Do 4pσ and 4fσ cross in AlH¹³⁺?

An electron in ℝ³ has H = −½Δ − 13/r_A − 1/r_B in atomic units, with A and B fixed R apart. In ξ = (r_A+r_B)/R and η = (r_B−r_A)/R, the level 4pσ has axial angular momentum m = 0, 2 nodes in ξ and one node in η, and 4fσ has m = 0, no node in ξ and 3 nodes in η (the names are those of the united atom). Are their energies E(R) ever equal?

Bounds are rounded outwards (lower ones down, upper ones up). The column "apart by at least" and the percentage come from the printed bounds.

4pσ starts from charge 14's 4p as −49/8 − (637/120)R². 3sσ and 4pσ never cross, so at large R they end at −169/18 (n = 3 on A) and −169/32 (n = 4 on A), 4pσ with parabolic numbers n₁ = 2, n₂ = 1. There it is about −169/32 − 1/R + 6/(13R²).
4fσ starts from charge 14's 4f as −49/8 − 0.2528R². 1sσ, 2pσ, 3dσ and 4fσ never cross, so at large R they end at −169/2 (n = 1 on A), −169/8 (n = 2 on A), −169/18 (n = 3 on A) and −169/32 (n = 4 on A), 4fσ with parabolic numbers n₁ = 0, n₂ = 3. There it is about −169/32 − 1/R − 18/(13R²).
These series put 4pσ lower at small R and 4fσ lower at large R.

With E = −2p²/R², 2r_Ar_B(H−E) is the sum of X = −∂(ξ²−1)∂ + p²(ξ²−1) − 14Rξ on ξ > 1 and Y = −∂(1−η²)∂ + p²(1−η²) − 12Rη on |η| < 1. 4pσ pairs X's third eigenvalue α with Y's second β, and 4fσ the lowest with the fourth. As α + β grows with p and vanishes at the level, a level is above a trial energy exactly when its α + β > 0 there. On Laguerre and Legendre series, X and Y are diagonal plus a sum of squares. Dropping the squares beyond a cut gives exact floors under α and β, and zeroing the coefficients beyond it gives ceilings.
At R = 0.3 and p = 0.527, 4pσ has α ≤ −2.739 and β ≤ 2.733, so α + β ≤ −0.006; 4fσ has α ≥ −12.23 and β ≥ 12.28, so α + β ≥ 0.05. So 4pσ < −2(0.527/0.3)² < 4fσ.
At R = 0.4 and p = 0.701, 4pσ has α ≥ −2.93 and β ≥ 2.96, so α + β ≥ 0.03; 4fσ has α ≤ −12.55 and β ≤ 12.50, so α + β ≤ −0.05. So 4fσ < −2(0.701/0.4)² < 4pσ.
Hence they cross between 0.3 and 0.4. At 0.4, cuts at N Laguerre and L Legendre terms give:
N | L | 4fσ | 4pσ | apart by at least | time
4 | 5 | [−6.35, −6.15] | [−6.79, −6.11] | overlap | 10 ms
5 | 5 | [−6.35, −6.15] | [−6.13, −6.11] | 0.02 | 10 ms
5 | 7 | [−6.1690, −6.1687] | [−6.1183, −6.1182] | 0.0504 | 9 ms

Bisecting [0.3, 0.4], with cuts that enclose each level to 1/30 of their difference before rounding:
R | 4pσ | 4fσ | lower | N, L (each the larger of the two levels')
0.35 | [−6.1495, −6.1494] | [−6.1580, −6.1578] | 4fσ | 6, 7
0.32 | [−6.168, −6.166] | [−6.153, −6.152] | 4pσ | 6, 7
0.34 | [−6.15542, −6.15541] | [−6.15589, −6.15588] | 4fσ | 6, 8
0.33 | [−6.1614, −6.1612] | [−6.1541, −6.1539] | 4pσ | 6, 7
0.335 | [−6.1584, −6.1583] | [−6.1550, −6.1549] | 4pσ | 6, 7
0.338 | [−6.1567, −6.1566] | [−6.1556, −6.1555] | 4pσ | 6, 8
0.339 | [−6.15602, −6.15601] | [−6.15570, −6.15569] | 4pσ | 6, 8
A crossing lies in [0.339, 0.34], a range of 0.29%. The product RE falls as R grows, by the virial theorem, so the energy there is between 0.34×(−6.1555)/0.339 ≥ −6.174 and 0.339×(−6.156)/0.34 ≤ −6.137, using long cuts for 4pσ's floor at 0.34 and its ceiling at 0.339.

There, uncertified, 4pσ has kinetic energy 5.95, ⟨ξ⟩ = 3.36 and ⟨η⟩ = −0.09 in its eigenfunctions of X and Y, and 4fσ has 6.22, 5.83 and −0.09, so the slopes differ by 0.27/0.339 ≈ 0.80. Both have m = 0, yet the non-crossing rule fails, because α is a further conserved quantity: about −2.83 for 4pσ and −12.4 for 4fσ.

Since RE falls, on a stretch [x, y] the difference 4pσ − 4fσ is at least (y × 4pσ's floor at y − x × 4fσ's ceiling at x)/y:
on [0.761, 0.8], (0.761×6.32 − 0.8×5.92)/0.8 ≥ 0.0919;
on [0.727, 0.761], (0.727×6.3 − 0.761×5.94)/0.761 ≥ 0.0785;
on [0.697, 0.727], (0.697×6.28 − 0.727×5.95)/0.727 ≥ 0.0708;
on [0.67, 0.697], (0.67×6.26 − 0.697×5.96)/0.697 ≥ 0.0575;
on [0.646, 0.67], (0.646×6.25 − 0.67×5.97)/0.67 ≥ 0.0561;
on [0.625, 0.646], (0.625×6.24 − 0.646×5.99)/0.646 ≥ 0.0471;
on [0.606, 0.625], (0.606×6.23 − 0.625×6)/0.625 ≥ 0.0406;
on [0.4, 0.4013], (0.4×6.168 − 0.4013×6.118)/0.4013 ≥ 0.0300.
With 28 more such stretches, not shown, that excludes a crossing from 0.4 to 0.8.